A renormalized lower bound for a spin-½ chain with XYY, YYX and Z terms

Each site n ∈ ℤ has a spin ½, with Pauli matrices Xₙ, Yₙ, Zₙ, and

H = Σₙ [−XₙYₙ₊₁Yₙ₊₂ − YₙYₙ₊₁Xₙ₊₂ − 0.75 Zₙ].

Bound the ground-state energy per site, e, by consistent marginals that a matrix-product tensor compresses.

Bounds are rounded outwards (lower ones down, upper ones up). Gaps come from the printed numbers.

Take the matrix-product state with A(↑) = [[15, −2], [2, −3]] and A(↓) = [[6, 8], [−8, 8]]. On the entries 11, 12, 22 of a symmetric M, its transfer map M → ΣAMAᵀ is [[261, 36, 68], [−18, −65, 70], [68, −140, 73]], with leading eigenvalue 282.92. Contracting with the left and right fixed points [[0.760, −0.009], [−0.009, 0.240]] and [[0.760, 0.009], [0.009, 0.240]] (shown rounded) gives ⟨XₙYₙ₊₁Yₙ₊₂⟩ = 0.40621, ⟨YₙYₙ₊₁Xₙ₊₂⟩ = 0.40621 and ⟨Zₙ⟩ = 0.45891, so e ≤ −1.1566. Bond dimension χ = 48 gives e ≤ −1.3130. The best product state found has −0.8953, which puts the correlation energy at about 0.4177. Gaps to −1.3130, in brackets below, are fractions of that.

Minimizing the energy over density matrices of a window whose left and right marginals agree gives e ≥ −2.13601 on 3 sites (197%), −1.525 on 4 (51%), −1.377 on 5 (15%), −1.377 on 6 (15%) and −1.3228 on 7 (2.3%), the last in 2 s.

Beyond six sites, keep only ω = (1⊗W⊗1)ρ(1⊗W⊗1)ᵀ, of side 4χ², where W sends the inner spins to the product of their matrices: ↑↑ → [[221, −24], [24, 5]], ↑↓ → [[106, 104], [36, −8]], ↓↑ → [[106, −36], [−104, −8]], ↓↓ → [[−28, 112], [−112, 0]], and so on. If R and L multiply in one more spin's matrix on the right and on the left, the next length's ω′ ⪰ 0 has tr_right ω′ = (1⊗R)ω(1⊗R)ᵀ and tr_left ω′ = (L⊗1)ω(L⊗1)ᵀ. The true state meets all these conditions whatever the tensor, so each entry below is a lower bound on e. A column ends when it stalls, closes the gap or grows costly.

sites | side of ρ | the tensor above | a χ = 3 tensor with energy −1.3070 | a χ = 4 tensor with energy −1.3076
8 | 256 | −1.339 (6.2%), 0.2 s | −1.324 (2.6%), 0.6 s | −1.3229 (2.4%), 4 s
12 | 4096 | −1.338 (6.0%), 0.3 s | −1.3188 (1.4%), 1 s | −1.3179 (1.2%), 13 s
16 | 65536 | −1.338 (6.0%), 0.5 s | −1.3184 (1.3%), 3 s | −1.3174 (1.1%), 24 s
24 | 2²⁴ | not run | −1.3184 (1.3%), 6 s | −1.3174 (1.1%), 51 s

Compression leaves a gap of 0.0044 at best in this table, 2.2 times smaller than the 0.0098 of seven full sites. A random χ = 2 tensor gives −1.335 (5.3%) on 12 sites, which beats the tensor above there. Altogether −1.3174 ≤ e ≤ −1.3130. The lower bound comes from the table's entry for 24 sites and χ = 4, and the upper from the state with χ = 48, by separate certificates that are not printed.

uncertified mean | optimum on 24 sites, χ = 4 | a trial state of large χ
XₙYₙ₊₁Yₙ₊₂ | 0.4240 | 0.4172
YₙYₙ₊₁Xₙ₊₂ | 0.4240 | 0.4172
Zₙ | 0.6257 | 0.6383